Free energy of the Ising antiferromagnet in a field on a two-dimensional net with coordination 4 and 6

The infinite net has sites A, B, C and D in each cell (x,y). The bonds are A–B, A–C, A–C(0,−1), A–D(1,−1), B–B(0,1), B–C, B–D, B–D(0,−1), C–C(0,1), C–D and their translates, where a bare letter means cell 0. Each site has a spin + or −, and δᵢⱼ is 1 for equal spins and 0 otherwise, while uᵢ is 1 for + and 0 for −. The Boltzmann weight has a factor (3/4)^δᵢⱼ for each bond and 4^uᵢ for each site. Up to a shift of the energy's zero, that is H = −ΣJσᵢσⱼ − hΣσᵢ with βJ = −0.144 and βh = 0.693. Z sums these weights on a box of N sites with free boundaries. Bound p = lim (ln Z)/N, which is −βf per site.

Bounds are rounded outwards (lower ones down, upper ones up). Gaps and percentages come from the printed numbers.

Give the states +, − independent probabilities (5/7, 2/7) on A and D; (2/3, 1/3) on B and C. By Gibbs–Bogoliubov, p is at least any state's entropy plus its mean log weight, here 0.6174 + (209/147) ln(3/4) + (29/42) ln 4, so p ≥ 1.1655.

Order the sites by y, then x, then letter, and write the weight as a product of one factor W per site, which depends on that site and on a few earlier ones, its shield. Summing over the last site turns its W into a number R(shield), and so on backwards, so each site multiplies Z by between min R and max R. Moving a positive factor from some sites in one W to their translates in another leaves p unchanged, and can make R more even. Each site is numbered 0, and its shield 1, 2, … is the first k of its list, but always includes those before the semicolon, with which it interacts.
A: D(1,−1), C(0,−1); B(0,−1), D(0,−1), C(−1,0), D(−1,0), B(−1,0), C(1,−1), B(1,−1)
B: A, D(0,−1), B(0,−1); C(0,−1), C(−1,0), D(−1,0), B(−1,0), C(1,−1), B(1,−1)
C: B, A, C(0,−1); C(−1,0), C(1,−1), B(1,−1), D(1,−1), D(−1,0), B(−1,0)
D: C, B; C(−1,0), D(−1,0), B(−1,0), C(1,−1), B(1,−1), D(1,−1), C(−2,0)

With nothing moved, only the sites that interact with site 0 matter.
A: W = (3/4)^(δ₀₁ + δ₀₂) · 4^u₀, so R(++) = 9/4 + 1 = 13/4, R(+−) = R(−+) = 3 + 3/4 = 15/4, R(−−) = 4 + 9/16 = 73/16.
B: W = (3/4)^(δ₀₁ + δ₀₂ + δ₀₃) · 4^u₀, so R(+++) = 27/16 + 1 = 43/16, R(++−) = R(+−+) = R(−++) = 9/4 + 3/4 = 3, R(+−−) = R(−+−) = R(−−+) = 3 + 9/16 = 57/16, R(−−−) = 4 + 27/64 = 283/64.
C: W = (3/4)^(δ₀₁ + δ₀₂ + δ₀₃) · 4^u₀, so R(+++) = 27/16 + 1 = 43/16, R(++−) = R(+−+) = R(−++) = 9/4 + 3/4 = 3, R(+−−) = R(−+−) = R(−−+) = 3 + 9/16 = 57/16, R(−−−) = 4 + 27/64 = 283/64.
D: W = (3/4)^(δ₀₁ + δ₀₂) · 4^u₀, so R(++) = 9/4 + 1 = 13/4, R(+−) = R(−+) = 3 + 3/4 = 15/4, R(−−) = 4 + 9/16 = 73/16.
Hence 13/4 × 43/16 × 43/16 × 13/4 ≤ e^(4p) ≤ 73/16 × 283/64 × 283/64 × 73/16, and 1.083 ≤ p ≤ 1.503.

At k = 2, move factors from 2 of A to 0 of C; 1 of A to 0 of D; 1 of B to 0 of A; 3 of B to 0 of B; 1 of C to 0 of B; 3 of C to 0 of C; 2 of D to 0 of B and 1 of D to 0 of C.
A: W = (3/4)^(δ₀₁ + δ₀₂) · 4^u₀ · (7/6)^(u₁ + u₂) · (8/9)^u₀, so R(++) = 49/18 + 49/36 = 49/12, R(+−) = R(−+) = 28/9 + 7/8 = 287/72, R(−−) = 32/9 + 9/16 = 593/144.
B: W = (3/4)^(δ₀₁ + δ₀₂ + δ₀₃) · 4^u₀ · (9/8)^u₁ · (5/6)^(2u₀ − u₃) · (6/7)^u₀, so R(+++) = 2.706, R(++−) = 2.350, R(+−+) = 1.808 + 1.013 = 2.821, R(+−−) = 2.642, R(−++) = 2.507, R(−+−) = 1.7857 + 0.5625 ≈ 2.348, R(−−+) = 2.818, R(−−−) = 2.803.
C: W = (3/4)^(δ₀₁ + δ₀₂ + δ₀₃) · 4^u₀ · (6/7)^(2u₀) · (6/5)^u₁ · (7/8)^(u₀ − u₃), so R(+++) = 1401/490, R(++−) = 369/140, R(+−+) = 486/245 + 36/35 = 738/245, R(+−−) = 837/280, R(−++) = 123/49, R(−+−) = 27/14 + 9/16 = 279/112, R(−−+) = 279/98, R(−−−) = 1341/448.
D: W = (3/4)^(δ₀₁ + δ₀₂) · 4^u₀ · (6/7)^(u₀ − u₁ − u₂), so R(++) = 21/8 + 49/36 = 287/72, R(+−) = R(−+) = 3 + 7/8 = 31/8, R(−−) = 24/7 + 9/16 = 447/112.
Hence, rounding outwards, 287/72 × 2.348 × 279/112 × 31/8 ≤ e^(4p) ≤ 593/144 × 2.821 × 738/245 × 447/112, and 1.125 ≤ p ≤ 1.235.

Next, arbitrary moved factors are optimized for each side separately, the lower one by a local search. The upper bound is then the Markov entropy decomposition, which replaces the entropy per site by that of a site given its shield. Gaps are relative to Δ = p − 1.0267, the gain over uniformly random states, which is 0.156 at the midpoint of the best bounds.
k | shield states | p ≥ | p ≤ | gap/Δ | time
2 | 24 | 1.176 | 1.192 | 10% | 0.2 s
3 | 32 | 1.1789 | 1.1890 | 6.5% | 0.2 s
4 | 64 | 1.18218 | 1.18312 | 0.60% | 0.2 s
5 | 128 | 1.18266 | 1.18286 | 0.13% | 0.2 s
6 | 256 | 1.18267 | 1.18285 | 0.12% | 0.4 s
7 | 512 | 1.18269 | 1.18281 | 0.077% | 0.6 s
8 | 1,024 | 1.182714 | 1.182795 | 0.052% | 2 s
9 | 2,048 | 1.182742 | 1.182758 | 0.010% | 8 s

The Bethe approximation, 1.1842, lies 0.92% of Δ above the best upper bound. At k = 7, the upper bound is 1.503 with nothing moved, 1.2101 with one-site factors, 1.18308 with pairs and 1.18281 with triples, as with all factors.

The local distribution that attains the k = 9 upper bound has, uncertified, ⟨δᵢⱼ⟩ = 0.521 and ⟨uᵢ⟩ = 0.689, against 0.569 and 0.690 in the product state. With the weight 4^(uᵢ) changed to w^(uᵢ), the bounds on p are these.
w | product state ≥ | k = 7 ≥ | k = 7 ≤
5/3 | 0.608 | 0.63046 | 0.63070
5/2 | 0.853 | 0.87338 | 0.87356
3 | 0.970 | 0.98988 | 0.99005
4 | 1.165 | 1.18269 | 1.18281
5 | 1.324 | 1.339609 | 1.339691
6 | 1.458 | 1.472450 | 1.472510
10 | 1.856 | 1.865671 | 1.865693